Frustrating spins 1 on a square antiprism

All 8 sites have spin s = 1. H = Σ J Sᵢ·Sⱼ over 16 bonds:
J = 2 on 2–3, 2–7, 3–4, 4–8
J = 1 on 1–5, 1–6, 2–6, 4–5
J = x on 1–2, 1–4, 3–7, 3–8, 5–6, 5–8, 6–7, 7–8
As x rises from 0, bound the first point x* at which the ground state's total spin changes.

Bounds are rounded outwards (lower ones down, upper ones up), and the intercepts and slopes of the states' lines are rounded up. Percentages come from the printed bounds.

Write H = A + xB. For x ≤ 0, Lieb–Mattis applies to the sublattices {1,2,4} and {3,5,6,7,8}, of spins 3×1 = 3 and 5×1 = 5, so S = 2. Let E be the lowest energy with S = 2, and F that of the other 8 sectors. Certified diagonalization (<0.1 s) gives, at x = 0:
S | multiplets | energy ≥ | slope ⟨B⟩ ≤
0 | 91 | −13.813 | 1.920
1 | 232 | −14.855 | 3.572
2 | 280 | −16.081 | 6.751
3 | 238 | −14.272 | 5.968
4 | 154 | −11.546 | 5.241
5 | 76 | −7.409 | 5.974
The 3 sectors left out have energy ≥ −2.294.

Split B into solvable pieces, with S(…) summing spins:
  S₁·S(2,4) ≥ −1×(2 + 1) = −3
  0.5 S(3,7,8)² ≥ 0
  0.5 S₅·S(6,8) ≥ −0.5×1×(2 + 1) = −1.5; likewise S₆·S(5,7)
  0.5 S₅·S₈ ≥ −0.5×1×(1 + 1) = −1; likewise S₆·S₇
Pairs in several pieces get their full J: 2×0.5 = 1 on 5–6, 5–8 (and pairs equivalent by symmetry). Subtract the squares' s(s+1) terms, 1.5×2 = 3. So B ≥ −3 − 2×1.5 − 2×1 − 3 = −11. By Weyl, F ≥ −14.855 − 11x while E's state at x = 0 gives E ≤ −16.08 + 6.751x, so x* ≥ 1.225/17.751 ≥ 0.0690.

E and F are concave, so they lie above their chords and below their states' lines ⟨A⟩ + x⟨B⟩. The spin holds while one of E's lines is under F's chords, and has changed once one of F's lines is under E's chords. A coarse scan first finds the spin changed at x = 0.5, so start there.
x = 0.5: E ≥ −13.186 with line −15.289 + 4.21x, and F ≥ −13.676 (S = 1) with line −14.204 + 1.058x.
  −16.08 + 6.751x minus F's chord is −1.225 at 0 and 0.9715 at 0.5, so x* ≥ 0.5×1.225/2.1965 ≥ 0.27.
  −14.204 + 1.058x minus E's chord is 1.877 at 0 and −0.489 at 0.5, so x* ≤ 0.5×1.877/2.366 ≤ 0.40.
x = 0.35: E ≥ −13.912 with line −15.802 + 5.401x, and F ≥ −13.897 (S = 1) with line −14.547 + 1.861x.
  [0, 0.35] is safe: at worst, at 0.35, −13.911 < −13.897.
  −15.802 + 5.401x minus F's chord is −0.01465 at 0.35 and 0.5745 at 0.5, so x* ≥ 0.35 + 0.15×0.01465/0.58915 ≥ 0.3537.
  −14.547 + 1.861x minus E's chord is 0.01635 at 0.35 and −0.4305 at 0.5, so x* ≤ 0.35 + 0.15×0.01635/0.44685 ≤ 0.3555.
x = 0.356: E ≥ −13.8797 with line −15.7883 + 5.3617x, and F ≥ −13.885 (S = 1) with line −14.5363 + 1.8299x.
  −15.7883 + 5.3617x minus F's chord is −0.014705 at 0.35 and 0.0054652 at 0.356, so x* ≥ 0.35 + 0.006×0.014705/0.0201702 ≥ 0.3543.
  −14.5363 + 1.8299x minus E's chord is 0.016165 at 0.35 and −0.0051556 at 0.356, so x* ≤ 0.35 + 0.006×0.016165/0.0213206 ≤ 0.3546.

So 0.3543 ≤ x* ≤ 0.3546. The width is 0.085% of the lower end, and Weyl's bound reached 19% of that end. To first order in x, S = 1 would cross at (−14.855 + 16.081)/(6.751 − 3.572) ≈ 0.386. Classical spins start to cant near 0.283. Further diagonalization finds a ground state with S = 1 at x = 0.356 and 0.5; S = 0 at x = 1, 1.5, 2, 3, 5 and 10.